Searching for the best lower bound from a fixed number of operators: one Ge–Ge σ bond and two Ge–H σ bonds of digermane with its Ge1–Ge2 bond stretched to 2.65 Å

Digermane (Ge₂H₆, SMILES [GeH3][GeH3], with its heavy atoms numbered from the left), with its Ge1–Ge2 bond stretched from 2.36 to 2.65 Å. Bond lengths in Å: Ge1–H4, Ge2–H6 1.50. We keep 6 electrons in 6 localized RHF/def2-SVP orbitals, and freeze the other 64. Filled in the mean field: 1 = σ(Ge1–H4), 2 = σ(Ge2–H6), 3 = σ(Ge1–Ge2). Empty: 4 = σ*(Ge1–Ge2), 5 = σ*(Ge1–H4), 6 = σ*(Ge2–H6).

Let a_p and b_p remove an up and a down electron from orbital p, and E_pq = a_p†a_q + b_p†b_q. Then H = Σ h_pq E_pq + ½ Σ (pq|rs) (E_pq E_rs − δ_qr E_ps) is defined by these rounded integrals, with h_pq = h_qp and (pq|rs) = (qp|rs) = (rs|pq). Any others are set to zero. That can drop small repulsion integrals, apart from their mean field, which we add to h. With that and the rounding, this H is only a model of the active space. Energies are in millihartree.
h11 = −1877, h22 = −1877, h33 = −1907, h44 = −1428, h55 = −1253, h66 = −1253, h12 = 12, h13 = −76, h14 = −63, h15 = −9, h16 = 4, h23 = −76, h24 = 63, h25 = 4, h26 = −9, h35 = −66, h36 = −66, h45 = −54, h46 = 54, h56 = 47
(11|11) = 571, (11|22) = 130, (11|33) = 247, (11|44) = 248, (11|55) = 481, (11|66) = 144, (22|22) = 571, (22|33) = 247, (22|44) = 248, (22|55) = 144, (22|66) = 481, (33|33) = 440, (33|44) = 355, (33|55) = 266, (33|66) = 266, (44|44) = 323, (44|55) = 258, (44|66) = 258, (55|55) = 451, (55|66) = 154, (66|66) = 451
(14|14) = 13, (15|15) = 113, (24|24) = 13, (26|26) = 113, (34|34) = 76, (35|35) = 15, (36|36) = 15, (45|45) = 15, (46|46) = 15
(11|13) = 11, (11|14) = −13, (11|15) = −90, (11|16) = 16, (11|24) = −14, (11|25) = −10, (11|26) = 14, (11|34) = 57, (11|35) = 33, (11|45) = 21, (22|14) = 14, (22|15) = 14, (22|16) = −10, (22|23) = 11, (22|24) = 13, (22|25) = 16, (22|26) = −90, (22|34) = −57, (22|36) = 33, (22|46) = −21, (33|14) = 24, (33|15) = 36, (33|24) = −24, (33|26) = 36, (44|14) = 14, (44|15) = 30, (44|24) = −14, (44|26) = 30, (55|15) = −70, (55|16) = 11, (55|24) = −15, (55|26) = 13, (55|34) = 59, (55|35) = 20, (55|45) = 12, (66|14) = 15, (66|15) = 13, (66|25) = 11, (66|26) = −70, (66|34) = −59, (66|36) = 20, (66|46) = −12
(14|15) = 12, (15|34) = 11, (24|26) = −12, (26|34) = −11, (35|45) = 13, (36|46) = −13

E₀ is the lowest energy of this finite-basis H for 6 electrons with total spin 0. ⟨H⟩ is linear in the moments γ_pq = ⟨E_pq⟩ and Γ(pq|rs) = ⟨E_pq E_rs⟩ − δ_qr γ_ps, the spin-free one- and two-electron reduced density matrices (RDMs). As H is real, we can take the state to be real, with γ_pq = γ_qp and Γ(pq|rs) = Γ(rs|pq) = Γ(qp|sr). Minimizing ⟨H⟩ over all values of the moments that meet a chosen set of necessary conditions is a semidefinite program, and gives a lower bound (the variational 2-RDM method, or bootstrap).

Our operators are the excitations E_pq, the triplet excitations M_pq = √6 b_p†a_q, the singlet pairs S_pq = b_q a_p + b_p a_q, the triplet pairs T_pq = √6 a_q a_p, the hole pairs S† and T†, and c_p = √2 a_p and c†. The square roots only clear fractions. Averaging a state over all directions of its spin leaves γ and Γ unchanged, so we always do so, for trial states too. Then γ and Γ determine the averages of our operators' products. Normal ordering gives
⟨M_pq†M_rs⟩ = 3δ_pr γ_qs − Γ(qp|rs) − 2Γ(qs|rp)
⟨S_pq†S_rs⟩ = Γ(pr|qs) + Γ(ps|qr)
For holes, add 2δ_pq w_rs + 2δ_rs w_pq − δ_ps w_rq − δ_rq w_ps to each Γ(pq|rs), where w = δ − γ.

The N-representability conditions that we impose are:
- Sum rules, two for the number of electrons and one for the total spin: Σ γ_pp = 6, Σ_r Γ(pq|rr) = 5γ_pq and Σ_r Γ(pr|rq) = −γ_pq.
- Box bounds: 0 ≤ γ_pp ≤ 2, 0 ≤ Γ(pp|qq) ≤ 4, and any other γ is within ±1 and Γ within ±2.
- ⟨A†A⟩ ≥ 0 for each single operator A above.
- The square O†O has ⟨O†O⟩ ≥ 0 for every real combination O of the operators in a chosen basis, so that their moment matrix ⟨A†B⟩ is positive semidefinite. It has a block for each type of operator, and the constant 1 counts as type E. Complete blocks give the P (S, T), Q (S†, T†) and G (E, M) conditions.

This H is small enough to diagonalize, so we do that first. To make a trial state, we take the main kets of the exact lowest state, and optimize and round their amplitudes. This trial state, which we don't normalize, gives an upper bound. In its kets, pq creates the singlet pair a_p†b_q† + a_q†b_p†, and pp creates a_p†b_p†.
ψ = 500|11 22 33⟩ − 48|11 22 44⟩ − 46|11 33 66⟩ − 46|22 33 55⟩ + 7|11 33 46⟩ − 7|22 33 45⟩ − 5|11 33 44⟩ + 5|11 44 66⟩ − 5|22 33 44⟩ + 5|22 44 55⟩ − 4|11 22 55⟩ − 4|11 22 66⟩ − 4|11 23 44⟩ + 4|11 26 34⟩ − 4|13 22 44⟩ − 4|15 22 34⟩ + 4|33 55 66⟩ − 3|11 23 66⟩ − 3|13 22 55⟩ − 2|11 24 33⟩ + 2|11 33 56⟩ + 2|14 22 33⟩ + 2|22 33 56⟩
Its energy is U ≈ −7273.987, and its correlation energy, counted from its first ket, is 30. The orbitals hold 1.98, 1.98, 1.98, 0.02, 0.02 and 0.02 electrons. By the gap we mean U minus the lower bound, and by a gain or loss a rise or fall of the lower bound. We also solve with complete blocks beforehand, and use that bound and E₀ to judge our progress and decide when to stop.

We start with the operators that come nearest to annihilating ψ, those whose ⟨A†A⟩ in ψ is under 0.7 times its average over all states with this number and spin:
Block E: all but the constant, E11, E22, E33, E41, E42, E43, E51, E52, E53, E61, E62 and E63
Block M: all but M41, M42, M43, M51, M52, M53, M61, M62 and M63
Block S: all but S11, S12, S13, S22, S23 and S33
Block S†: all but S44†, S45†, S46†, S55†, S56† and S66†
Block T: all but T12, T13 and T23
Block T†: all but T45†, T46† and T56†
Block c: c4, c5, c6
Block c†: c1†, c2†, c3†
The bound is then −8148.

We may add 10 operators, and want the smallest gap. We first choose them greedily. At each step we look for single operators or small groups that would rule out the current minimizer, and shortlist them, mainly by cheap estimates that use ψ. We try each candidate by solving again, and keep the one that raises the bound most per operator. Those that we show or work through are picked afterwards: the winner, and a sample that favours large gains and violations. Choices are made before rounding, and ties or very near ties are broken arbitrarily. Gains, losses and computed bounds follow from the rounded gaps, so a very small gain or loss shows as zero. Moments, matrix entries, weights and other diagnostics are each rounded from unrounded values, so they can disagree in the last digits, or show as zero when small. Numbers are computed in floating point unless they are called proved. Proved bounds are rounded outwards, and the windows between them come from the printed numbers, as do percentages. By the minimizer we mean the optimal moments, taken near their analytic centre if they aren't unique.

The dual solution is a certificate: it writes ⟨H⟩ as the bound plus nonnegative terms, such as weighted squares. A term's slack is its value in ψ, so the slacks add up to the gap and show where the bound, or ψ, falls short. In a tight certificate, an operator's square can therefore have a large weight only if the operator nearly annihilates ψ. A certificate's split into squares isn't unique, so squares that we quote in different places can come from different splits. In tables, O combines the new operators, and perhaps some already in the basis, so that its square has a negative average at the minimizer.

Step 1. The gap is 874. We try 28 candidates, and show 7.
Terms with most slack, taking at most one from each block: 113(2 + Γ(15|15)) has 205; 113(2 + Γ(26|26)) has 205; 76(2 + Γ(34|34)) has 138.
The off-diagonal moments that lower the minimizer's energy most, relative to ψ, are Γ(15|15) = −2 (−0.18 in ψ; coefficient 113 in ⟨H⟩, counting every term with this moment), Γ(26|26) = −2 (−0.18 in ψ; coefficient 113 in ⟨H⟩), Γ(15|33) = −2 (0.00 in ψ; coefficient 72 in ⟨H⟩) and Γ(26|33) = −2 (0.00 in ψ; coefficient 72 in ⟨H⟩).
add | O | ⟨O†O⟩ | in ψ | gain
E51 | E14 + E15 + E51 | −6.0 | 1.6 | 297
M41 | M14 + M15 − M41 | −18 | 5.7 | 96
M42 | M24 − M26 − M42 | −18 | 5.7 | 96
M51 | M14 + M15 − M51 | −18 | 4.8 | 256
M62 | M24 − M26 + M62 | −18 | 4.8 | 256
S22 | S22 + S44 − S46 | −12 | 3.8 | 286
S55† | S11† + 0.6 S55† | −3.4 | 1.0 | 244
We keep E51, which moves an electron from σ(Ge1–H4) to σ*(Ge1–H4). To see why E15 and E51 go together, note that E15|22 33 55⟩ = E51|11 22 33⟩. These kets have amplitudes −46 and 500 in ψ, so they cancel in E15 + 0.092 E51. Its square averages to 0.0010 in ψ, against 0.018 for E15 alone. The new certificate has E51 in the square of E15 + 0.21 E14 + 0.21 E51 + 0.19 E34 + …, with weight 274, and its cross terms with E51 supply all of the coefficient 113 of Γ(15|15) in ⟨H⟩.

Step 2. The gap is 577. We try 25 candidates, and show 9.
Off the diagonal, the energy is lowered most by Γ(26|26) = −2 (−0.18 in ψ; coefficient 113 in ⟨H⟩), Γ(26|33) = −2 (0.00 in ψ; coefficient 72 in ⟨H⟩), Γ(34|34) = −2 (−0.19 in ψ; coefficient 76 in ⟨H⟩) and Γ(11|26) = −1.99 (0.00 in ψ; coefficient 28 in ⟨H⟩).
The minimizer has Γ(35|35) = −2 (−0.02 in ψ; coefficient 15 in ⟨H⟩), Γ(36|36) = −2 (−0.02 in ψ; coefficient 15 in ⟨H⟩), Γ(33|33) = 1.97, Γ(55|55) = 0.00, Γ(56|56) = 0.00 and Γ(66|66) = 0.00. For O = S33 + S55 + S66,
⟨O†O⟩ = 2Γ(33|33) + 2Γ(55|55) + 2Γ(66|66) + 4Γ(35|35) + 4Γ(36|36) + 4Γ(56|56) = 3.94 + 0.00 + 0.00 − 8.00 − 8.00 + 0.00 = −12.06, against 3.9 in ψ.
Adding S33 would constrain Γ(34|34), Γ(35|35) and Γ(36|36), whose box-bound terms have slack 138 + 30 + 30 = 198. It gains 190.
Other candidates:
add | O | ⟨O†O⟩ | in ψ | gain
E62 | E24 + E34 − E62 | −6.0 | 1.9 | 267
E63 | E36 + 0.6 E63 | −1.7 | 0.69 | 28
M42 | M24 − M26 − M42 | −18 | 5.7 | 88
M43 | M34 − 0.6 M43 | −5.0 | 1.5 | 132
M62 | M24 − M26 + M62 | −18 | 4.8 | 224
S22 | S22 − S46 + S66 | −12 | 3.2 | 270
S66† | S33† + 0.6 S66† | −3.4 | 1.4 | 234
T46† | T24† + 0.4 T46† | −1.4 | 1.0 | 1
We keep S22, which takes a singlet pair from σ(Ge2–H6).

Step 3. The gap is 307. We try 25 candidates, and show 11.
Terms with most slack: 76(2 + Γ(34|34)) has 138; 22(2 − Γ(26|34)) has 43; 15(2 + Γ(35|35)) has 30.
(a) The minimizer has Γ(35|35) = −2 (−0.02 in ψ; coefficient 15 in ⟨H⟩), γ33 = 1.96, γ55 = 0.10, Γ(33|55) = 0.16 and Γ(35|53) = −0.05. For O = M35 − 0.6 M53,
⟨O†O⟩ = [3γ55 − 2Γ(33|55) − Γ(35|53)] + 0.36[3γ33 − 2Γ(33|55) − Γ(35|53)] + 3.6Γ(35|35) = 0.03 + 2.02 − 7.20 = −5.15, against 2.1 in ψ.
Adding M53 would constrain Γ(35|35), whose box-bound term has slack 30. It gains 28.
(b) The minimizer has Γ(34|34) = −2 (−0.19 in ψ; coefficient 76 in ⟨H⟩), Γ(33|33) = 1.92, Γ(44|44) = 0.03, Γ(45|45) = −0.01 and Γ(55|55) = 0.03. For O = S33 + S44 + S55,
⟨O†O⟩ = 2Γ(33|33) + 2Γ(44|44) + 2Γ(55|55) + 4Γ(34|34) + 4Γ(35|35) + 4Γ(45|45) = 3.84 + 0.06 + 0.06 − 8.00 − 8.00 − 0.04 = −12.08, against 3.2 in ψ.
Adding S33 would constrain Γ(34|34), Γ(35|35) and Γ(36|36), whose box-bound terms have slack 138 + 30 + 30 = 198. It gains 187.
(c) The minimizer has Γ(36|36) = −2 (−0.02 in ψ; coefficient 15 in ⟨H⟩), γ66 = 0.10, Γ(33|66) = 0.13 and Γ(36|63) = −0.07. For O = M36 − 0.6 M63,
⟨O†O⟩ = [3γ66 − 2Γ(33|66) − Γ(36|63)] + 0.36[3γ33 − 2Γ(33|66) − Γ(36|63)] + 3.6Γ(36|36) = 0.11 + 2.05 − 7.20 = −5.04, against 2.1 in ψ.
Adding M63 would constrain Γ(26|34) and Γ(36|36), whose box-bound terms have slack 43 + 30 = 73. It gains 43.
Gains from other candidates: E43 → 171; E62 → 43; E63 → 26; M41 → 25; M42 → 16; S44† → 157; S55† and S66† → 82; T46† → 0.
We keep S33, which takes a singlet pair from σ(Ge1–Ge2). Note that S44|11 22 44⟩ = S33|11 22 33⟩. These kets have amplitudes −48 and 500 in ψ, so they cancel in S44 + 0.096 S33. Its square averages to 0.0018 in ψ, against 0.038 for S44 alone. The new certificate has S33 in the square of S44 + 0.23 S33 + 0.2 S55 + 0.2 S66 + …, with weight 83, and its cross terms with S33 supply all of the coefficient 76 of Γ(34|34) in ⟨H⟩.

Steps 4 to 9, showing only what we keep:
step | gap | add | O | ⟨O†O⟩ | in ψ | gain
4 | 120.1 | E43 | E26 − 0.6 E43 | −1.6 | 0.69 | 45.9
5 | 74.2 | S11 | S44 + 0.7 S11 | −3.8 | 1.9 | 37.0
6 | 37.2 | S66† | S22† + 0.2 S66† | −0.16 | 0.048 | 15.7
7 | 21.49 | S55† | S11† + 0.2 S55† | −0.10 | 0.048 | 8.69
8 | 12.80 | E62 | E26 − 0.9 E34 − 0.2 E43 + 0.2 E62 | −0.10 | 0.037 | 2.92
9 | 9.88 | E11, E22 | E34 + 0.6 E11 − 0.6 E22 − 0.5 E66 + 0.1 E43 | −0.061 | 0.015 | 5.42

With 10 operators added, the bound is −7278.45 and the gap is 4.46.

Later choices can make earlier ones redundant, so we next try swaps. We take out each of the added operators in turn, try up to 20 likely others in its place, and list the best of them. For up to seven rounds we make the best swap, unless it gains very little. After the first round, a table may show only the best swap and a random sample of the others.

Swap 1. The gap is 4.46.
Terms with most slack: the square of S44 + 0.67 S55 + 0.67 S66 − 0.2 S15 + … with weight 58 has 0.8; the square of S33† + 0.71 S11† + 0.71 S22† − 0.56 S15† + … with weight 14 has 0.7; the square of M55 + M66 + 0.41 M45 − 0.41 M46 + … with weight 18 has 0.35.
Off the diagonal, the energy is lowered most by Γ(34|34) = −0.23 (−0.19 in ψ; coefficient 76 in ⟨H⟩), γ13 = 0.009 (0.003 in ψ; coefficient −152 in ⟨H⟩) and γ23 = 0.009 (0.003 in ψ; coefficient −152 in ⟨H⟩).
take out | gap without it | put in | gap then
E11 | 9.84 | 1 | 5.20
E22 | 9.84 | 1 | 5.20
E43 | 10.16 | S44† | 7.69
E51 | 7.21 | S44† | 5.56
E62 | 7.21 | S44† | 5.56
S11 | 32.9 | S44† | 4.78
S22 | 32.9 | S44† | 4.78
S33 | 11.61 | S44† | 3.36
S55† | 7.59 | 1 | 3.75
S66† | 7.59 | 1 | 3.75
Without S33, the minimizer has Γ(34|34) = −0.36 (−0.19 in ψ; coefficient 76 in ⟨H⟩), Γ(33|33) = 1.925 (1.98 in ψ), γ33 = 1.952, γ44 = 0.05 and Γ(44|44) = 0.03. For O = S33† + 0.2 S44†,
⟨O†O⟩ = [4 − 4γ33 + 2Γ(33|33)] + 0.04[4 − 4γ44 + 2Γ(44|44)] + 0.8Γ(34|34) = 0.042 + 0.154 − 0.288 = −0.092, against 0.043 in ψ.
We swap S33 for S44†.

Swap 2. The gap is 3.36.
Slack in each block or other part of the certificate, leaving out any that rounds to zero: E 0.59, M 0.95, S 0.43, S† 1.11, T 0.06, T† 0.22.
take out | gap without it | put in | gap then
E11 | 8.51 | 1 | 4.22
E22 | 8.51 | 1 | 4.22
E43 | 8.39 | S33 | 7.69
E51 | 6.44 | S33 | 5.56
E62 | 6.44 | S33 | 5.56
S11 | 5.47 | S45† | 4.19
S22 | 5.47 | S46† | 4.19
S44† | 11.61 | S33 | 4.46
S55† | 35.7 | S33 | 4.88
S66† | 35.7 | S33 | 4.88
These swaps would gain very little, if anything, so we stop.

A greedy search favours the blocks that it has already opened. So for each block that lacks more than 6 operators at the start, we also try filling it first, and using the others only once it stops gaining. In both stages we undo any last steps that gain little per operator. These are the operators picked, with the gap after each:
Block E first: E51 → 577; E62 → 310; E43 → 181.4; E53 → 154.8; E63 → 128.9; E41 → 104.5; E42 → 80.1; E11 and E22 → 37.6; the constant → 33.6.
Block M first: M51 → 618; M62 → 395; M43 → 268.1; M53 → 205.3; M63 → 143.5; M41 → 114.6; M42 → 85.0; S55† → 51.7; S66† → 35.5; E43 → 25.54.
We also try a beam search, with a tighter shortlist. It extends each basis by only its most promising candidates, and keeps the best four such bases of each size, counting those with equal gaps as one. It picks these, with the gap after each: S11 → 588; S22 → 318; E43 → 103.3; S55† → 58.3; S66† → 20.13; S44† → 14.73; E11, E22, E51 and E62 → 3.36.

We can also work downwards, by completing blocks and then repeatedly dropping the new operators that the certificate needs least, until few enough are left:
blocks completed | new operators | gap with them all | left after pruning | gap
all | 46 | 1.235 | 1, E22, E33, E43, E51, E62, S44†, S46†, S55†, S66† | 4.22
We also try completing block E, but even that doesn't beat the greedy choice, so we don't prune it.

The best choice that we kept is E11, E22, E43, E51, E62, S11, S22, S44†, S55† and S66†, with a gap of 3.36 against the greedy 4.46. It has 9 operators in common with the greedy choice.

Completing every block, which gives all of P, Q and G, would leave a gap of 1.235. Adding the T1 and T2 conditions as well, ⟨O†O + OO†⟩ ≥ 0 for every cubic O, would leave 0.162.

The sum-of-squares certificate for the conditions that we chose, rounded to rational numbers and verified in exact arithmetic, proves E₀ ≥ −7277.35. These are some of its main squares:
weight | operator | slack
120 | S33† + 0.1 S44† + 0.03 S55† + 0.03 S66† + … | 0.50
113 | E34 + 0.37 E55 − 0.37 E66 + 0.36 E11 + … | 0.11
109 | S55 − 0.48 S15 + 0.38 S45 + 0.11 S11 + … | 0.16
109 | S66 − 0.48 S26 − 0.38 S46 + 0.11 S22 + … | 0.16
94 | S22† − 0.7 S26† − 0.1 S23† + 0.1 S66† + … | 0.27
94 | S11† − 0.7 S15† − 0.1 S13† + 0.1 S55† + … | 0.27
Note that S33†|11 22 44⟩ = S44†|11 22 33⟩. These kets have amplitudes −48 and 500 in ψ, so they cancel in S33† + 0.096 S44†. Its square averages to 0.00052 in ψ, against 0.037 for S33† alone.
The sum E11 + E55 counts the electrons in σ(Ge1–H4) and σ*(Ge1–H4) together, and that number fluctuates much less than its parts: its variance is 0.0013 in ψ, against 0.034 for E55 alone.
Note that S55|22 33 55⟩ = S11|11 22 33⟩. These kets have amplitudes −46 and 500 in ψ, so they cancel in S55 + 0.092 S11. Its square averages to 0.00058 in ψ, against 0.034 for S55 alone.

With the trial state, we have proved −7277.35 ≤ E₀ ≤ −7273.98, a window of 3.37, or 11% of ψ's correlation energy. Our earlier diagonalization gave E₀ ≈ −7274.15, so the lower bound is off by 3.20 and the upper by 0.17.